Frustrating spins 1/2 on an 11-site fragment of the face-centred cubic lattice

All 11 sites have spin s = 1/2. H = Σ J Sᵢ·Sⱼ over 24 bonds:
J = 1 on 1–3, 2–3, 3–4, 3–5, 3–6, 3–7, 4–8, 4–9, 6–8, 6–10, 7–9, 7–10, 8–11, 9–11, 10–11
J = x on 1–4, 2–6, 4–6, 4–7, 5–7, 6–7, 8–9, 8–10, 9–10
As x rises from 0, bound the first point x* at which the ground state's total spin changes.

Bounds are rounded outwards (lower ones down, upper ones up), and the intercepts and slopes of the states' lines are rounded up. Percentages come from the printed bounds.

Write H = A + xB. For x ≤ 0, Lieb–Mattis applies to the sublattices {1,2,4,5,6,7,11} and {3,8,9,10}, of spins 7×1/2 = 7/2 and 4×1/2 = 2, so S = 3/2. Let E be the lowest energy with S = 3/2, and F that of the other 5 sectors. Certified diagonalization (<0.1 s) gives, at x = 0:
S | multiplets | energy ≥ | slope ⟨B⟩ ≤
1/2 | 132 | −5.008 | 1.512
3/2 | 165 | −5.457 | 1.878
5/2 | 110 | −4.382 | 1.953
7/2 | 44 | −2.573 | 2.146
9/2 | 10 | 0.059 | 2.228
The one sector left out has energy ≥ 3.749.

Split B into solvable pieces, with S(…) summing spins:
  0.5 S₄·S(1,6) ≥ −0.5×(1/2)×(1 + 1) = −0.5; likewise S₄·S(1,7), S₆·S(2,4), S₆·S(2,7), S₇·S(4,5) and S₇·S(5,6)
  0.5 S(8,9,10)² ≥ 0.5×(1/2)×(3/2) = 0.375
Pairs in several pieces get their full J: 2×0.5 = 1 on 1–4, 4–6 (and pairs equivalent by symmetry). Subtract the squares' s(s+1) terms, 1.5×0.75 = 1.125. So B ≥ −6×0.5 + 0.375 − 1.125 = −3.75. By Weyl, F ≥ −5.008 − 3.75x while E's state at x = 0 gives E ≤ −5.456 + 1.878x, so x* ≥ 0.448/5.628 ≥ 0.0796.

E and F are concave, so they lie above their chords and below their states' lines ⟨A⟩ + x⟨B⟩. The spin holds while one of E's lines is under F's chords, and has changed once one of F's lines is under E's chords. A coarse scan first finds the spin changed at x = 1, so start there.
x = 1: E ≥ −4.576 with line −2.846 − 1.729x, and F ≥ −4.843 (S = 1/2) with line −3.182 − 1.659x.
  −5.456 + 1.878x minus F's chord is −0.448 at 0 and 1.265 at 1, so x* ≥ 1×0.448/1.713 ≥ 0.26.
  −3.182 − 1.659x minus E's chord is 2.275 at 0 and −0.265 at 1, so x* ≤ 1×2.275/2.54 ≤ 0.90.
x = 0.5: E ≥ −4.629 with line −5.289 + 1.323x, and F ≥ −4.456 (S = 1/2) with line −4.536 + 0.162x.
  [0, 0.5] is safe: at worst, at 0.5, −4.627 < −4.456.
  −5.289 + 1.323x minus F's chord is −0.1715 at 0.5 and 0.877 at 1, so x* ≥ 0.5 + 0.5×0.1715/1.0485 ≥ 0.58.
  −3.182 − 1.659x minus E's chord is 0.6175 at 0.5 and −0.265 at 1, so x* ≤ 0.5 + 0.5×0.6175/0.8825 ≤ 0.85.
x = 0.7: E ≥ −4.41 with line −4.991 + 0.832x, and F ≥ −4.493 (S = 1/2) with line −4.087 − 0.579x.
  −4.991 + 0.832x minus F's chord is −0.119 at 0.5 and 0.0844 at 0.7, so x* ≥ 0.5 + 0.2×0.119/0.2034 ≥ 0.617.
  −4.087 − 0.579x minus E's chord is 0.2525 at 0.5 and −0.0823 at 0.7, so x* ≤ 0.5 + 0.2×0.2525/0.3348 ≤ 0.651.
x = 0.63: E ≥ −4.475 with line −5.122 + 1.028x, and F ≥ −4.463 (S = 1/2) with line −4.277 − 0.292x.
  [0.5, 0.63] is safe: at worst, at 0.63, −4.474 < −4.463.
  −5.122 + 1.028x minus F's chord is −0.01136 at 0.63 and 0.0906 at 0.7, so x* ≥ 0.63 + 0.07×0.01136/0.10196 ≥ 0.6377.
  −4.277 − 0.292x minus E's chord is 0.01404 at 0.63 and −0.0714 at 0.7, so x* ≤ 0.63 + 0.07×0.01404/0.08544 ≤ 0.6416.
x = 0.643: E ≥ −4.4618 with line −5.1002 + 0.993x, and F ≥ −4.4665 (S = 1/2) with line −4.245 − 0.3443x.
  −5.1002 + 0.993x minus F's chord is −0.01161 at 0.63 and 0.004799 at 0.643, so x* ≥ 0.63 + 0.013×0.01161/0.016409 ≥ 0.6391.
  −4.245 − 0.3443x minus E's chord is 0.013091 at 0.63 and −0.0045849 at 0.643, so x* ≤ 0.63 + 0.013×0.013091/0.0176759 ≤ 0.6397.

So 0.6391 ≤ x* ≤ 0.6397. The width is 0.094% of the lower end, and Weyl's bound reached 12% of that end. To first order in x, S = 1/2 would cross at (−5.008 + 5.457)/(1.878 − 1.512) ≈ 1.23. Classical spins start to cant near 0.479. Further diagonalization finds a ground state with S = 1/2 at x = 0.641, 1, 1.5, 2, 3, 5 and 10.